Temple's bound with a proved gap for a 12-site piece of the triangular lattice in the Hubbard model

The sites, with one orbital each, lie on a triangular grid:

       1
 2   3   4   5       6
       7   8   9  10  11
                    12

The 18 nearest-neighbour bonds are 2–3–4–5, 7–8–9–10–11–12, 1–3, 1–4, 3–7, 4–7, 4–8, 5–8, 5–9, 6–10, 6–11 and 10–12. The Hamiltonian is H = −t Σ hᵢⱼ + U Σ nᵢ↑nᵢ↓, where hᵢⱼ = Σσ (c†ᵢσ cⱼσ + h.c.) hops along a bond. Here t = 1 and U = 3, so energies are in units of t.

With five electrons and total spin 1/2, this finite lattice model has 8,580 multiplets, with energies E₀ ≤ E₁ ≤ …. We bound E₀ from both sides, using only products of the Hamiltonian with vectors.

Bounds are rounded outwards: lower ones (including Temple's ρ) down, and upper ones (the mean energies) up. Differences and percentages come from the printed numbers.

Temple's inequality says that a state with mean energy m and variance σ² gives E₀ ≥ m − σ²/(ρ − m), provided that m < ρ ≤ E₁. It follows from ⟨(H − E₀)(H − ρ)⟩ ≥ 0. A Ritz value for E₁ is an upper bound, so it can't serve as ρ. But the repulsion is positive, so no level Eⱼ falls as U grows, and at U = 0 all are known. The one-electron levels are −3.4618, −2.6874, −1.7102, −0.3583, −0.1957, 0, 0.3828, 1.1239, 1.3023, 1.6018, 1.8996 and 2.1029. Listing their occupations from the lowest up, the free doublets begin:

level | occupations | energy
E₀ | 221 | −14.0086
E₁ | 212 | −13.0314
E₂ | 2201 | −12.6567
E₃ | 22001 | −12.4941
E₄ | 220001 | −12.2984
E₅ | 122 | −12.2570

The free E₁ gives ρ = −13.032, but at U = 3 the best trial state has m = −12.768191, which is above it. So start from E₄ ≥ −12.299 and raise U in steps, with the start and the steps planned from the numerical low spectrum up to the final U. Eⱼ ≥ x means that at most j levels lie below x, so finding i of them in a window under x leaves at most j − i below the window, there and at all larger U. Residuals verify each value to 10⁻⁴ (0.1 s in all, without the planning).

U | known | eigenvalues found below that | conclusion
0.35 | E₄ ≥ −12.299 | −12.3166 | E₃ ≥ −12.317
0.7 | E₃ ≥ −12.317 | −12.32991 | E₂ ≥ −12.331
1.45 | E₂ ≥ −12.331 | −12.3345 | E₁ ≥ −12.335

So ρ = −12.335 is valid at U = 3, whereas such a chain from E₂ or E₃ is estimated to end near −12.67 or −12.53. The trial states are Lanczos vectors grown from the free ground doublet, which has Σ⟨nᵢ↑nᵢ↓⟩ = 0.014 + 0.001 + 0.058 + 0.080 + 0.035 + 2×0.029 + 0.026 + 0.059 + 0.033 + 0.109 + 0.077 = 0.550, and so m ≈ −14.0086 + 3×0.550. The tridiagonal matrix begins with −12.36, −3.33, 0.26, −0.12, −1.46 on its diagonal and 1.88, 2.67, 6.38, 4.40 beside it. Lehmann's bound is Temple's for the vector of the same Krylov space that makes it highest. Widths are shares of the 0.409 that m gains in all.

Lanczos steps | m ≥ E₀ | σ² | ρ − m | Temple | width | Lehmann | width
0 | −12.35894 | 3.538 | 0.02394 | −160.2 | 36147% | −160.2 | 36147%
1 | −12.7349 | 0.2739 | 0.3999 | −13.42 | 168% | −13.38 | 158%
2 | −12.757 | 0.0733 | 0.422 | −12.94 | 45% | −12.90 | 35%
3 | −12.765 | 0.0162 | 0.430 | −12.803 | 9.3% | −12.794 | 7.1%
4 | −12.7668 | 0.00598 | 0.4318 | −12.781 | 3.5% | −12.7760 | 2.2%
6 | −12.76785 | 0.00150 | 0.43285 | −12.7714 | 0.87% | −12.7696 | 0.43%
8 | −12.76811 | 0.000451 | 0.43311 | −12.7692 | 0.27% | −12.76854 | 0.11%
10 | −12.768179 | 0.000083 | 0.433179 | −12.76838 | 0.049% | −12.768271 | 0.022%
12 | −12.768191 | 0.000013 | 0.433191 | −12.768222 | 0.0076% | −12.768208 | 0.0042%

Taking E₀ ≈ −12.768191, after one step the upper bound is off by 0.0333 and Temple's by 0.65. The inequality allows the admixed states to sit at ρ, 0.433 above E₀, while their typical excitation energy σ²/(m − E₀) is 0.2739/0.0333 ≈ 8.2. The numerical E₁ ≈ −11.795 in place of ρ would narrow Temple's last bracket by a factor of 2.25. Temple's last bound is −12.768222, and Lehmann's best gives −12.768208 ≤ E₀ ≤ −12.768191. This doublet is nondegenerate, with the next at least 0.433191 higher.